Bosons with frustrated hopping on the triangular lattice at fixed chemical potential: moment bootstrap

Each site of the infinite triangular lattice holds any number of bosons, n = b†b. A site has 6 neighbours.
H = Σ_⟨ij⟩ (b_i†b_j + h.c.) + 6 Σ n_i(n_i − 1) − 5 Σ n_i.
Bound e, the lowest energy per site over all particle numbers.

Bounds and proved ranges are rounded outwards (lower ends down, upper ends up). Gaps come from the rounded bounds.

For a first lower bound, dropping (b_i + b_j)†(b_i + b_j) ≥ 0 from every bond leaves 6n(n − 1) − 11n on each site. For n = 0, 1, 2, … this convex function starts 0, −11, −10, 3, so e ≥ −11.

Trial states give the upper bounds −5.25 from a mean-field product with ⟨n⟩ = 1.03 and |⟨b⟩| = 0.69; −5.36 from a product of clusters of 3 sites.

The bootstrap works with the moments of a large periodic lattice's ground state, which stays a ground state when averaged over the space group, complex conjugation and the global phase. Let 1 be a neighbour of site 0, and average over the choices. Then
e = −5⟨n⟩ + 6⟨b†²b²⟩ + 6⟨b₀†b₁⟩.
Minimizing this under constraints that the ground state obeys gives a lower bound. For any operators O, the matrix ⟨O†O′⟩ is positive (positivity), and ⟨[H, O]⟩ = 0 (stationarity). As no O can lower the energy, the matrix G(O, O′) = ½⟨O†[H, O′] + O′†[H, O]⟩ is positive too (stability). For example,
G(b, b) = 5⟨n⟩ − 12⟨b†²b²⟩ − 6⟨b₀†b₁⟩
G(b†, b†) = −5 + 19⟨n⟩ + 12⟨b†²b²⟩ + 6⟨b₀†b₁⟩
G(n, n) = −6⟨b₀†b₁⟩
G(b², b²) = −2⟨b†²b²⟩ − 24⟨b†³b³⟩ − 12⟨b₀†²b₀b₁⟩
G(b†b², b†b²) = −7⟨b†²b²⟩ − 31⟨b†³b³⟩ − 12⟨b†⁴b⁴⟩ − 12⟨b₀†²b₀b₁⟩ − 6⟨b₀†³b₀²b₁⟩
G(b†², b†²) = 4 + 152⟨n⟩ + 146⟨b†²b²⟩ + 24⟨b†³b³⟩ + 24⟨b₀†b₁⟩ + 12⟨b₀†²b₀b₁⟩
G(b, b†b²) = −7⟨b†²b²⟩ − 12⟨b†³b³⟩ − 6⟨b₀†²b₀b₁⟩

The first rung is positivity for the operators 1, b₀², b₀³, and b, b† and n on site 0 and its 6 neighbours. Later rungs add stationarity and stability, which grow with the moments in use, and these groups of operators with their adjoints (not counting any that the first rung has):
hops (12 operators): b_i†b_j, n_j on bonds at site 0
far (24 operators): b within two steps
cubics (62 operators): b_i, n_i b_i, n_i b_j, b_i†b_j² on the hops' bonds
pairs (25 operators): b_i², b_i b_j there
quartics (37 operators): b_i†²b_i², b_i†²b_i b_j, n_i n_j there
integers: ⟨O†(n₀ − m)(n₀ − m − 1)O′⟩ is positive, for m = 0…3 and O of degree 2 or less
Each dual certificate is checked in interval arithmetic. Its residual is controlled by a priori bounds ⟨b†ᵏbᵏ⟩ ≤ 2.0, 1.8, 1.3, 1.3, … for k = 1, 2, …, which follow from G(bᵏ, bᵏ) ≥ 0.

Each row keeps the earlier constraints. Where there was a choice, the first column shows the gap that each candidate would leave, and the best was taken. Gaps to −5.36 are relative to the size of the best trial state's hopping energy, which is 1.31.
gap if added | added | moments | largest matrix | e ≥ | gap | seconds (other candidates excluded)
– | first rung | 9 | 8 | −8.17 | 215% | 0.03
– | stationarity and stability | 14 | 8 | −8.17 | 215% | 0.03
hops 95%, far 215%, cubics 102%, pairs 215%, quartics 198%, integers 202% | hops | 61 | 20 | −6.60 | 95% | 0.08
far 94%, cubics 72%, pairs 86%, quartics 60%, integers 95% | quartics | 168 | 57 | −6.14 | 60% | 0.3
far 59%, cubics 54%, pairs 60%, integers 59% | cubics | 406 | 57 | −6.07 | 54% | 1
far 46%, pairs 54%, integers 53% | far | 527 | 57 | −5.96 | 46% | 3
pairs 46%, integers 44% | integers | 527 | 57 | −5.94 | 44% | 3
– | pairs | 527 | 57 | −5.94 | 44% | 3
The last rung has 51 stationarity equations. Its gap is 92% without stability, 72%* without quartics, 58% without cubics, 53% without far, 53% without hops, 46% without integers, 46% without stationarity and still 44% without pairs. An asterisk means that the solver stalled short of the optimum, and the entry is the best that was certified with those constraints or some of them.

Some optimal moments of the first and last rungs follow. They are uncertified, and quantities at an optimum use their unrounded values. Extremizing a moment on the last rung, with the energy held below the best trial state's, proves a range for it. A dash marks a first-rung moment that isn't in e.
moment | first rung | last rung | proved range
⟨n⟩ | 1.17 | 1.03 | 0.87 to 1.18
⟨b†²b²⟩ | 0.19 | 0.19 | 0.03 to 0.43
⟨b₀†b₁⟩ | −0.58 | −0.32 | −0.41 to −0.11
⟨n₀n₁⟩ | – | 1.05 | 0.69 to 1.37
⟨b†³b³⟩ | – | 0.006 | −0.001 to 0.032
At the last optimum, G(b, b†b²)² ≤ G(b, b) G(b†b², b†b²) reads 0.277² ≤ 4.81 × 0.790. The bounds leave open whether the density is exactly 1. In all, −5.94 ≤ e ≤ −5.36. Fitted to the last rung's moments, the operator A ≈ b₀ + 1.97n₀b₀ + 0.62 Σ_j b_j − 0.18n₀ Σ_j b_j + 0.39 Σ_j n_j b_j has ⟨A†A⟩ = 0.0064 before rounding, against 1.0 for its first term alone, so its square is a nearly tight constraint.

With stationarity, stability, hops, quartics and cubics added, at other chemical potentials:
coefficient of Σ n | e ≥ | trial state's e | ⟨n⟩
1 | −0.86 | −0.46 | 0.25 to 0.83
−2 | −3.21 | −2.49 | 0.60 to 1.07
−8 | −9.50 | −8.70 | 0.94 to 1.59
−11 | −13.88 | −12.83 | 1.20 to 1.91